Weighted cluster bounds for the extended Hubbard model on the dice lattice at n = 1

Spin-½ electrons move on an infinite two-dimensional lattice with sites A, B and C in each cell. Each cell's bonds, with the far end's cell offset in brackets, are A–B, B–A(1,0), C–A(1,0), B–A(0,1), C–A(0,1), C–A(1,1). Coordination numbers are 6 for A, and 3 for B and C.

  H = Σ_bonds [−t T_ij + V q_i q_j] + Σ_sites (U/2) q_i²,

with T_ij = Σ_σ (c†_iσ c_jσ + h.c.) and q_i = n_i − 1. Here t = 1, V = 0.5 and U = 1. There is n = 1 electron per site, and e is the ground-state energy per site. How well do clusters of 2 to 8 sites bound e from below?

Bounds are rounded outwards (lower ones down, upper ones up), and levels are rounded down unless marked “about”. Unless stated otherwise, gaps and percentages come from the printed numbers.

Single bonds. Sharing each site's terms equally among its bonds writes H as a sum of two-site operators h.
  6 per cell (1 = A, 2 = B): h = −T_12 + 0.5 q_1 q_2 + (1/12) q_1² + (1/6) q_2². Its covalent and even ionic singlets form [[0, −2], [−2, −0.25]]. With N = 0 to 4 electrons the lowest levels are 0.75, 0.125 − (1/24)√577 ≥ −0.8759, −0.125 − 0.125√257 ≥ −2.1290, 0.125 − (1/24)√577 ≥ −0.8759 and 0.75.
The minima add, so e ≥ 6 × (−2.129)/3 = −4.2580.

Upper bounds come from trial states. Uncorrelated sites, filled at random so as to minimize just the on-site terms, have energy 0. A Hartree–Fock state (local spins up to 0.27, a net spin of 0.17 per site) gives e ≤ −1.3486. Separate strips holding 5/6 of the bonds, in matrix-product states of bond dimension 50, give e ≤ −1.2149. A gap is the distance from a lower bound to −1.3486, relative to the energy 1.3486 gained over the uncorrelated sites.

Anderson's clusters. Averaging a ground state over the lattice's symmetries keeps its energy and gives equivalent terms equal means. The equivalent sites are B ~ C. So if a cluster operator h has the same total coefficient, for each type of term, as one cell of H, then 3e = ⟨h⟩, which is at least the lowest level λ of h over all sectors of particle number and Sᶻ. Particle–hole symmetry makes a chemical potential unnecessary. A cluster's means refer to the lowest state of h, or to a mixture if there are several. The table gives the lower bound on e when each total is shared equally, and when the shares are optimized. Sites are named by position, so B10 is site B of cell (1,0).
row | sites | shape | bonds | largest sector | equal weights | optimized | gap | seconds
(a) | B00 C00 A01 | path | 2 | 9 | −2.8761 | −2.8761 | 113% | <0.1
(b) | A00 B00 A01 | path | 2 | 9 | −2.8509 | −2.8509 | 111% | <0.1
(c) | B00 C00 A01 A10 | 4-ring | 4 | 36 | −2.1051 | −2.1051 | 56% | <0.1
(d) | A00 B00 A01 A10 | star | 3 | 36 | −2.2729 | −2.2729 | 69% | <0.1
(e) | B00 C00 A01 B01 A10 | 4-ring, one dangling site | 5 | 100 | −2.2018 | −2.0314 | 51% | 0.2
(f) | A00 B00 C00 A01 A10 | 4-ring, one dangling site | 5 | 100 | −2.2072 | −2.0443 | 52% | 0.2
(g) | B00 C00 A01 B01 A10 A11 | two 4-rings | 7 | 400 | −2.1536 | −1.9851 | 47% | 0.5
(h) | A00 B00 C00 A01 A10 A11 | 4-ring, two dangling sites | 6 | 400 | −2.1162 | −1.9912 | 48% | 0.3
(i) | B00 C00 A01 B01 A10 B10 A11 | three 4-rings | 9 | 1225 | −1.9908 | −1.9141 | 42% | 0.9
(j) | A00 B00 C00 A01 B01 A10 A11 | two 4-rings, one dangling site | 8 | 1225 | −2.0899 | −1.9454 | 44% | 2
(k) | B00 C00 A01 B01 C01 A10 B10 A11 | three 4-rings, one dangling site | 10 | 4900 | −1.9239 | −1.8371 | 36% | 7
(l) | A00 B00 C00 A01 B01 A02 A10 A11 | two 4-rings, two dangling sites | 9 | 4900 | −2.0510 | −1.9153 | 42% | 7
With equal weights (e), (f), (g), (h) and (l) each lose to some smaller cluster. Optimized, (i) with 7 sites beats every equal-weight row.

Number the sites as listed, from 1. Row (e) has bonds 13 15 23 25 34. Its optimized weights round to
  h = −3.01(T_13 + T_23)/2 − 2.51(T_15 + T_25)/2 − 0.48 T_34 + 0.41 q_3² + 0.09 q_5² + 0.87(q_1² + q_2²)/2 + 0.13 q_4² + 2.34(q_1 q_3 + q_2 q_3)/2 + 0.71(q_1 q_5 + q_2 q_5)/2 − 0.05 q_3 q_4.
With 0, 1, 2, … electrons the lowest levels are about 4.50, −0.37, −4.51, −5.36, −6.094, −6.094, −6.094, −5.36, −4.51, −0.37, 4.50. The proved minimum gives e ≥ −6.0941/3 ≥ −2.0314.

Row (g) has bonds 13 15 23 25 26 34 46. Its optimized weights round to
  h = −1.52(T_13 + T_34)/2 − 1.41(T_15 + T_46)/2 − 1.57 T_23 − 1.5(T_25 + T_26)/2 + 0.42 q_3² + 0.08(q_5² + q_6²)/2 + 0.35(q_1² + q_4²)/2 + 0.65 q_2² + 1.09(q_1 q_3 + q_3 q_4)/2 − 0.16(q_1 q_5 + q_4 q_6)/2 + 0.94 q_2 q_3 + 1.13(q_2 q_5 + q_2 q_6)/2.
The levels are about 4.50, −0.01, −3.68, −4.53, −5.35, −5.72, −5.955, −5.72, −5.35, −4.53, −3.68, −0.01, 4.50. The proved minimum gives e ≥ −5.9553/3 = −1.9851.

Row (i) has bonds 13 15 23 25 27 34 47 56 67. In its certificate, h is the sum over rows of the coefficient times the average of the operators.
operators | equal share | mean at equal shares (uncertified) | optimized coefficient, rounded
T_ij, total −6:
  T_13, T_15, T_34, T_47, T_56, T_67 | 2/3 | 1.18 | −3.04
  T_23, T_25, T_27 | 1/3 | 0.72 | −2.96
q_i² on B and C, total 1:
  q_1², q_4², q_6² | 3/4 | 0.48 | 0.51
  q_2² | 1/4 | 0.31 | 0.49
q_i q_j, total 3:
  q_1 q_3, q_1 q_5, q_3 q_4, q_4 q_7, q_5 q_6, q_6 q_7 | 2/3 | −0.22 | 1.25
  q_2 q_3, q_2 q_5, q_2 q_7 | 1/3 | −0.09 | 1.75
The terms that leave no choice add 0.5(q_3² + q_5² + q_7²)/3.
The levels are about 4.50, 0.88, −2.18, −3.21, −4.16, −4.99, −5.742, −5.742, −5.742, −4.99, −4.16, −3.21, −2.18, 0.88, 4.50. The proved minimum gives e ≥ −5.7425/3 ≥ −1.9142. A separate certificate, not shown, has less rounded coefficients, and its own minimum over all particle numbers gives −1.9141. Equal weights let ⟨T_13⟩ exceed ⟨T_23⟩ by 0.46, and the optimum brings both to about 0.98.

Reweighting (i) gains 0.0767, or 12% of its gap at equal weights. By the unrounded bounds of separate runs, reweighting only T_ij gives 95% of that gain, only q_i q_j gives 17% and only q_i² gives 5%. Reweighting all but T_ij gives 34%, all but q_i q_j gives 95% and all but q_i² gives 97%.

The gap 0.5655 of (i) splits among the terms of H by the difference of their uncertified means:
term | coefficient per site | mean in the bound | in the best trial state | part of the gap
T_ij | −2 | 0.9758 | 0.7401 | 0.471
q_i² on A | 1/6 | 0.5282 | 0.4962 | −0.005
q_i² on B and C | 1/3 | 0.5271 | 0.3521 | −0.058
q_i q_j | 1 | −0.2263 | −0.0685 | 0.158

Result: −1.8371 ≤ e ≤ −1.3486, a gap of 36%. The lower bound comes from row (k), by a separate certificate that is not shown.